30 spins with all-to-all anisotropic exchange: bounds from sums of squares

30 spins ½ in a fully symmetric state have ferromagnetic couplings along x and antiferromagnetic ones along y, in a field (30, 0, 150). On the 31 states of S = 15, with [S_x, S_y] = iS_z,
H = −2 S_x² + 2 S_y² − 30 S_x − 150 S_z.
Bound the lowest eigenvalue E.

Bounds are rounded outwards (lower ones down, upper ones up). Gaps and percentages come from the printed numbers, unless stated otherwise.

A coherent state along the unit vector n has ⟨S_x²⟩ = 217.5 n_x² + 7.5, so ⟨H⟩ = −435 n_x² + 435 n_y² − 450 n_x − 2250 n_z. At n = (0.3, 0, √0.91), E ≤ −2320.51. At the unrounded minimum the curvatures of ⟨H⟩/S are 104.6 and 215.3, so harmonic fluctuations would lower its −2320.517 by (√215.3 − √104.6)²/4, to −2325.458 (uncertified). With m the projection on the unrounded best n, the states m = 14 and 13 lie 160 and 319 above m = 15, and |⟨15|H|13⟩| ≈ 39.8. Mixing m ≥ 13 gives E ≤ −2325.405, m ≥ 11 gives E ≤ −2325.612 and m ≥ 7 gives E ≤ −2325.620.

Berezin–Lieb. H is an integral over coherent-state projectors, which resolve the identity, of a function found by S_x → 16 n_x and S_x² → 16·16.5 n_x² − 8. So E is at least that function's minimum on the sphere. The function is −528 n_x² + 528 n_y² − 480 n_x − 2400 n_z. Adding 1267.2 (n² − 1) and completing squares, E ≥ −1267.2 − 240²/739.2 − 1200²/1267.2 ≥ −2481.49.

Real squares. Adding 5.1 times the Casimir S_x² + S_y² + S_z² = 240 gives H + 1224 = 3.1 S_x² + 7.1 S_y² + 5.1 S_z² − 30 S_x − 150 S_z. Completing each square, E ≥ −1224 − 15²/3.1 − 75²/5.1 ≥ −2399.53. Equality would need the sharp values S_x ≈ 4.84, S_y = 0 and S_z ≈ 14.7, against ΔS_x ΔS_y ≥ |⟨S_z⟩|/2 ≈ 7.35.

Complex squares are positive too, and bring in the commutators:
A = 3.1 S_x + 4.35 iS_y − 13.875, A†A = 9.61 S_x² + 18.9225 S_y² − 86.025 S_x − 13.485 S_z + 192.515625,
B = 5.1 S_z − 2.25 iS_y − 72.825, B†B = 5.0625 S_y² + 26.01 S_z² − 11.475 S_x − 742.815 S_z + 5303.480625.
With 5.1 times the Casimir,
H + 1224 = 3.1 S_x² + 7.1 S_y² + 5.1 S_z² − 30 S_x − 150 S_z = A†A/3.1 + B†B/5.1 + r S_y² − 13.875²/3.1 − 72.825²/5.1,
where r = 7.1 − 4.35²/3.1 − 2.25²/5.1 ≈ 0.0033 > 0. So E ≥ −1224 − 13.875²/3.1 − 72.825²/5.1 ≥ −2326.00.

Diagonalization gives E ≤ −2325.62001, which is about 5.10 below the best coherent state's −2320.517. Gaps are shares of that 5.10. The ground state's unrounded moments give ⟨A†A/3.1⟩ ≈ 0.064, ⟨B†B/5.1⟩ ≈ 0.30 and ⟨r S_y²⟩ ≈ 0.017. The harmonic estimate is too high by 3.2%. The best sums of squares of polynomials of degree d in the spin give these bounds, beside the (uncertified) moments of their dual solutions. Each row has its own certificate, which isn't printed, so d = 1 can beat the rounded squares above.
d | operators | E ≥ | gap | ⟨S_x²⟩ | ⟨S_y²⟩ | ⟨S_z²⟩ | ⟨S_x⟩ | ⟨S_z⟩ | time
1 | 4 | −2325.98305 | 7.1% | 30.06 | 5.08 | 204.86 | 4.48 | 14.28 | 20 ms
2 | 9 | −2325.62002 | 0.00020% | 29.85 | 5.22 | 204.92 | 4.48 | 14.28 | 60 ms
exact | – | −2325.62002 | – | 29.85 | 5.22 | 204.92 | 4.48 | 14.28 | –

For other spins, with the linear terms multiplied by S/15, the energy, that scale and each method's gap are below. The row S = 15 uses the figures above, and the others unrounded ones.
S | E ≤ | scale | Berezin–Lieb | real squares | d = 1 | d = 2
7/2 | −127.17 | 1.06 | 3477% | 1556% | 34% | ≤0.01%
15/2 | −582.26 | 2.47 | 3171% | 1476% | 15% | ≤0.01%
15 | −2325.62 | 5.10 | 3056% | 1449% | 7.1% | 0.00020%
30 | −9295.19 | 10.4 | 3000% | 1436% | 3.5% | ≤0.01%
60 | −37165.79 | 20.9 | 2974% | 1430% | 1.7% | ≤0.01%